Ground state of 7 logarithmic charges on the real line

7 classical unit charges move on the real line, with the pair energy −ln|x − x′|. Each also has the energy U(x) = x²/2, from a harmonic trap. Find the lowest energy E₀, and how close small clusters come to it from below.

Bounds are rounded outwards (lower ones down, upper ones up). Gaps come from the printed bounds.

With the order fixed, every term is convex, so the energy lies above its tangent plane and a stationary point is that sector's minimum. Following Stieltjes, let y = Π(x − x_i). The force on x_i from the other mobile charges is y″/(2y′), and must equal U′ = x. So y″ + (−2x)y′ vanishes at all 7 zeros of y, and is a multiple of y. The leading power fixes the factor as −14.

The operator acts as x ↦ −2x, x³ ↦ −6x³ + 6x, x⁵ ↦ −10x⁵ + 20x³, x⁷ ↦ −14x⁷ + 42x⁵. Matching powers from the top, each coefficient is the one before times −21/2, −5/2, −1/2, so y is proportional to the Hermite polynomial 8x⁷ − 84x⁵ + 210x³ − 105x, with zeros at −2.652, −1.674, −0.816, 0, 0.816, 1.674, 2.652.

The energy needs only symmetric functions. The discriminant Π(x_i − x_j)² is 2⁻⁵·3⁹·5⁵·7⁷, while Σx² = 21. So
E₀ = 10.5 + 2.5 ln 2 − 4.5 ln 3 − 2.5 ln 5 − 3.5 ln 7,
which lies between −3.545168 and −3.545167.

Cluster bounds, for comparison. Averaging over all subsets of m charges, E is 42/(m(m − 1)) times the mean energy of a subset in the weaker field tU, with t = (m − 1)/6. The same equation gives a subset's minimum. The last column is the gap per pair, relative to the unit coupling.
m | t | polynomial | best positions | minimum | factor | lower bound | gap
2 | 1/6 | x² − 3 | −1.732, 1.732 | −0.74245 | 21 | −15.592 | 57%
3 | 1/3 | 2x³ − 9x | −2.121, 0, 2.121 | −1.44926 | 7 | −10.145 | 31%
4 | 1/2 | x⁴ − 6x² + 3 | −2.334, −0.742, 0.742, 2.334 | −2.11365 | 7/2 | −7.398 | 18%
5 | 2/3 | 16x⁵ − 120x³ + 135x | −2.474, −1.174, 0, 1.174, 2.474 | −2.69884 | 21/10 | −5.668 | 10%
6 | 5/6 | 25x⁶ − 225x⁴ + 405x² − 81 | −2.575, −1.463, −0.478, 0.478, 1.463, 2.575 | −3.18134 | 7/5 | −4.454 | 4.3%